¹¹⁴Sn in the d5/2–g7/2–s1/2–d3/2–h11/2 shell model with a Gaussian force

¹¹⁴Sn is modelled as 14 neutrons outside an inert ¹⁰⁰Sn core, in the finite basis of the orbits 1d5/2, 0g7/2, 2s1/2, 1d3/2 and 0h11/2 at ε = 0, 0.2, 2.4, 2.6 and 3 MeV. They interact only through the force v exp(−r₁₂²/(0.6 b)²), for oscillator orbitals of length b, with v = −48 MeV in spin singlets and 24 MeV in triplets. Bound the ground-state energy E, the lowest of 2.5×10⁷ levels.

Bounds are rounded outwards (lower ones down, upper ones up). Gaps come from the printed numbers, and each set of other percentages is rounded to sum to 100%, counting any unlisted rest.

Some diagonal elements of the interaction V, in MeV:
d5/2–d5/2, J = 0, 2, 4: −0.82, −0.16, −0.06
d5/2–g7/2, J = 1…6: 0.24, 0.10, 0.07, −0.04, 0.03, −0.28
d5/2–s1/2, J = 2, 3: −0.34, 0.15
g7/2–g7/2, J = 0, 2, 4, 6: −0.76, −0.17, −0.07, −0.02
g7/2–s1/2, J = 3, 4: 0.09, −0.12
s1/2–s1/2, J = 0: −0.86
Between J = 0 pairs in d5/2, g7/2, s1/2, d3/2, h11/2, V ≈ [−0.82, −0.47, −0.32, −0.84, −0.49; −0.47, −0.76, −0.21, −0.31, −1.18; −0.32, −0.21, −0.86, −0.26, −0.26; −0.84, −0.31, −0.26, −0.48, −0.47; −0.49, −1.18, −0.26, −0.47, −0.90].

Average over all determinants of (d5/2)⁶ (g7/2)⁸. Pair counts times means of the unrounded V are 15·(−0.14393) for d5/2–d5/2, 48·(−0.03900) for d5/2–g7/2 and 28·(−0.09245) for g7/2–g7/2. With Σε = 1.6, this centroid gives E ≤ −5.01.

H is the sum over 91 pairs of V + (ε₁ + ε₂)/13, whose lowest eigenvalues are at least −2.588 (J = 0⁺), −1.100 (J = 2⁺), −0.732 (J = 0⁺), −0.644 (J = 4⁺) and −0.373 (J = 9⁻). So E ≥ 91·(−2.588) ≥ −235.51. By Yang's bound one pair state holds at most 14·20/(2·32) = 35/8 pairs, so filling the multiplets gives E ≥ (35/8)·(−2.588) + (175/8)·(−1.100) + (35/8)·(−0.732) + (315/8)·(−0.644) + 21·(−0.373) ≥ −71.78.

Minimizing ⟨H⟩ over two-body density matrices that obey necessary conditions gives a lower bound. Coupled to good angular momentum, the matrix has 160 entries. D, Q and G require ⟨O†O⟩ ≥ 0 for O = aa, a†a† and a†a, and T1 and T2 require ⟨O†O + OO†⟩ ≥ 0 for a†a†a† and a†a†a, in blocks labelled by the rank and parity of O. Where a row's optimum clearly violates a block not yet imposed, one is named.
conditions | blocks, largest size | E ≥ | gap | violated eigenvalue | time
D | 17, 9 | −235.45 | 8171% | G(1⁺): −7.1 | 60 ms
DQ | 34, 9 | −234.80 | 8148% | G(1⁺): −6.0 | 0.1 s
DG | 37, 14 | −6.70 | 31% | Q(1⁺): −0.026 | 0.2 s
DQG | 54, 14 | −6.69 | 30% | T2(7/2⁺): −0.042 | 0.2 s
+T1 | 81, 37 | −6.53 | 25% | T2(7/2⁺): −0.018 | 1 s
+T2 | 112, 118 | −6.24 | 14% | – | 18 s
From above, Hartree–Fock (0.2 s) gives −5.01 and seniority 0 (105 states, 0.2 s) gives −5.84. So −6.24 ≤ E ≤ −5.84 MeV, with the lower bound from the +T2 row, whose own certificate isn't printed. Gaps to that upper bound are shares of 2.81 MeV, the depth of V's lowest eigenvalue, and include that state's own error.

In the trial state, the DQG certificate's squares make up its gap of 0.85 MeV (G 55%, D 39%, Q 6%). Of its 20 G blocks, these matter most. Listed, from unrounded values, are the lowest eigenvalue at the DQ optimum, the MeV lost if the block is dropped, its squares' value in the trial state, and the main transitions in its leading square.
block | eigenvalue | loss | value | transitions
(1⁺) | −6.00 | 6.9 | 0.05 | 47% h11/2→h11/2, 19% d5/2→d5/2, 17% d3/2→d5/2
(2⁻) | −4.99 | 0.85 | 0.18 | 95% h11/2→g7/2, 5% g7/2→h11/2
(3⁺) | −6.00 | 0.48 | 0.02 | 63% h11/2→h11/2, 13% d5/2→d5/2, 9% g7/2→g7/2
(3⁻) | −4.99 | 0.23 | 0.08 | 52% h11/2→d5/2, 44% h11/2→g7/2
(4⁻) | −4.99 | 0.13 | 0.04 | 37% h11/2→g7/2, 24% h11/2→d5/2, 22% h11/2→d3/2
(5⁺) | −6.00 | 0.091 | 0.003 | 67% h11/2→h11/2, 11% g7/2→g7/2, 10% g7/2→d5/2
(2⁺) | −6.00 | 0.065 | 0.05 | 50% d3/2→d5/2, 13% s1/2→d5/2, 10% s1/2→d3/2
(5⁻) | −4.99 | 0.035 | 0.01 | 57% h11/2→g7/2, 12% h11/2→s1/2, 9% h11/2→d3/2

The orbits' occupations (uncertified), and the number of pairs in the fullest J = 0 state, with I the total spin:
optimum | d5/2 | g7/2 | s1/2 | d3/2 | h11/2 | pairs | ⟨I²⟩
DQ | 3.00 | 4.00 | 0.91 | 1.92 | 4.17 | 91.00 | −2953.8
DQG | 5.70 | 7.55 | 0.09 | 0.22 | 0.44 | 1.39 | 0.0
+T1 | 5.70 | 7.55 | 0.08 | 0.23 | 0.44 | 1.45 | 0.05
+T2 | 5.76 | 7.62 | 0.06 | 0.20 | 0.35 | 1.37 | 0.8
Hartree–Fock | 6.00 | 8.00 | 0 | 0 | 0 | 1.00 | 0
seniority 0 | 5.78 | 7.65 | 0.06 | 0.20 | 0.31 | 1.44 | 0

With ⟨H⟩ ≤ −5.84 added, the last rung proves that the lowest state has, on average, 5.17 to 6.00 nucleons in d5/2, 6.85 to 7.97 in g7/2, 0.00 to 0.51 in s1/2, 0.00 to 0.81 in d3/2 and 0.03 to 1.00 in h11/2.